The ground-state spin of Cu₄Mn₄ as an 8-site fragment of the face-centred cubic lattice

Sites 1, 4, 5, 8 are Cu²⁺ (s = 1/2); sites 2, 3, 6, 7 are Mn²⁺ (s = 5/2). H = Σ J Sᵢ·Sⱼ over 13 bonds (model values, cm⁻¹):
J = 30 on 1–4, 5–8
J = 10 on 2–5, 3–4, 3–5, 4–6, 4–7, 5–6
J = 3 on 2–3, 2–6, 3–6, 3–7, 6–7
Without diagonalizing, which total spin from 0 to 12 has the least energy E(S)? M is the total Sᶻ.

Bounds, including those in the coupled state's steps, are rounded outwards (lower ones down, upper ones up) unless marked “about”. Differences and the percentage come from the printed bounds.

Lieb–Mattis fails on the loop 2–3–5–2, with its 3 antiferromagnetic bonds. A best collinear state turns 2, 4, 5, 7 down and frustrates 2–5, 3–6, 4–7, for an energy −183.75 + 2×43.75 = −96.25 and |M| = 0.

S(A) sums the spins on the sites A, and a ⊗ b → c gives the sizes of two spins and of their sum. In a coupled state Sᵢ acts as gᵢS(A) (projection theorem), with g = 1 at first. Joining A to B adds the energy K times the product S(A)·S(B), where K = Σ J gᵢgⱼ over the bonds between them:
  Align S(2,4) to 3: g = 1/6 for s = 1/2 and 5/6 for s = 5/2.
  Align S(3,6) to 5: g = 1/2, inner bonds 3×6.25 = 18.75.
  Align S(5,7) to 3: g = 1/6 for s = 1/2 and 5/6 for s = 5/2.
  S(5,7) with S₈, 3 ⊗ 1/2 → 5/2: product (8.75 − 12 − 0.75)/2 = −2, K = 30×(1/6) = 5, energy −10; g scales by (12 − 2)/8.75 = 8/7 and −1/7.
  S(3,6) with S(5,7,8), 5 ⊗ 5/2 → 5/2: product (8.75 − 30 − 8.75)/2 = −15, K = 2×10×(4/21)×(1/2) + 2×3×(1/2)×(20/21) = 100/21, energy −500/7; g scales by (30 − 15)/8.75 = 12/7 and −5/7.
  S₁ with S(3,5,6,7,8), 1/2 ⊗ 5/2 → 3: product (12 − 0.75 − 8.75)/2 = 1.25, K = 0, energy 0; g scales by (0.75 + 1.25)/12 = 1/6 and 5/6.
  S(1,3,5,6,7,8) with S(2,4), 3 ⊗ 3 → 0: product (0 − 12 − 12)/2 = −12, K = 30×(1/6)×(1/6) + 2×3×(5/7)×(5/6) + 2×10×(1/6)×(5/7) + 10×(−50/441)×(5/6) + 10×(−250/441)×(1/6) > 4.89606, energy < −58.752.
So min E ≤ 18.75 − 10 − 500/7 − 58.752 < −121.43, with S = 0. A matrix-product state certifies E(0) ≤ −128.76. Any sector with a lower bound above that is out.

Split H − (324/13)M into solvable pieces, whose minima add up to a lower bound. M′ is a piece's own M:
  (453/26) S₁·S₄ − (453/26)M′ is least at 1/2 ⊗ 1/2 → 0: (453/26)×(−3/4) − (453/26)×0 = −1359/104; likewise S₅·S₈
  (15/13) S₃·S(2,7) − (15/2)M′ is least at 5/2 ⊗ 5 → 11/2: (15/13)×(−3/2) − (15/2)×(11/2) = −2235/52; likewise S₆·S(2,7)
  (53/26) S₄·S(1,3) is least at 1/2 ⊗ 3 → 5/2: (53/26)×(−2) = −53/13; likewise S₄·S(1,6), S₅·S(3,8) and S₅·S(6,8)
  (53/26) S₄·S(1,3,7) is least at 1/2 ⊗ 11/2 → 5: (53/26)×(−13/4) = −53/8; likewise S₄·S(1,6,7), S₅·S(2,3,8) and S₅·S(2,6,8)
  (115/26) S₄·S(1,3,6,7) is least at 1/2 ⊗ 8 → 15/2: (115/26)×(−9/2) = −1035/52; likewise S₅·S(2,3,6,8)
  (3/4) S(2,3,5,6)² − (15/2)M′ is least at spin 4: (3/4)×20 − (15/2)×4 = −15; likewise S(3,4,6,7)²
  (9/26) S(2,7)·S(3,6) − (63/26)M′ is least at 5 ⊗ 5 → 6: (9/26)×(−9) − (63/26)×6 = −459/26
Bonds in several pieces get their full J: 453/26 + 115/26 + 4×53/26 = 30 on 1–4; 3/2 + 15/13 + 9/26 = 3 on 2–3; 115/26 + 2×53/26 + 3/2 = 10 on 2–5, 3–4; 2×3/2 = 3 on 3–6 (and bonds equivalent by symmetry). The pieces' fields total 453/26 on 1, 8; 3×15/2 + 63/26 = 324/13 on 2, 3, 6, 7; 453/26 + 15/2 = 324/13 on 4, 5. The field missing on single spins costs at most 2×(15/2)×(1/2) = 15/2. Subtract the squares' s(s+1) terms, 81/2. The sum is −2×1359/104 − 2×2235/52 − 4×53/13 − 4×53/8 − 2×1035/52 − 2×15 − 459/26 − 15/2 − 81/2 = −15099/52, so at M = S, E(S) ≥ −15099/52 + (324/13)S. That reaches −128.76 at S ≈ 6.48, and excludes S ≥ 7.

A moment bound minimizes ⟨H⟩ requiring only ⟨O†O⟩ ≥ 0 for spin polynomials O of a given degree (at degree 3, scalars and vectors on connected sites), and that S² acts as S(S+1) in the moments used. Optimality adds two facts about a sector's lowest state: ⟨[H, Sᵢ·Sⱼ×Sₖ]⟩ = 0, and ⟨[O, [H, O]]⟩ ≥ 0 for O = Σ c Sᵢ·Sⱼ. Certified bounds on E(S) (costs are for S = 0), with a dash where one wasn't run:
S | multiplets | degree 1 (13 moments, <0.1 s) ≥ | degree 2 (119, <0.1 s) ≥ | + optimality (119, 0.2 s) ≥ | + degree 3 (368, 0.4 s) ≥ | trial ≤
0 | 78 | −174.99 | −128.80 | −128.78 | −128.77 | −128.76
1 | 216 | −174.84 | −127.37 | −127.26 | −127.13 | −127.11
2 | 312 | −174.16 | −124.19 | – | – | –
3 | 360 | −172.39 | −118.97 | – | – | –
4 | 360 | −169.00 | −111.45 | – | – | –
5 | 316 | −163.55 | −101.44 | – | – | –
6 | 244 | −155.71 | −88.80 | – | – | –
The spins not listed are already excluded.

Degree 1 removes none; degree 2 removes S = 1 to 6. E(0) is enclosed to 0.01 cm⁻¹ (0.0078% of 128.76). So the ground state has S = 0, as the collinear state suggests. The lowest level of another spin lies between −127.13 + 128.76 = 1.63 and −127.11 + 128.77 = 1.66 cm⁻¹ higher. In H − hM, no higher spin crosses before h = 1.63 cm⁻¹, about 1.7 T at g = 2 (0.9337 cm⁻¹ per tesla).

Uncertified, symmetrized ⟨Sᵢ·Sⱼ⟩ at S = 0 in the last relaxation (trial state in brackets), for one bond of each symmetry class: −0.59 (−0.59) on 1–4, −7.39 (−7.39) on 2–3, 0.86 (0.86) on 2–5, −1.01 (−1.01) on 3–4, 6.25 (6.25) on 3–6.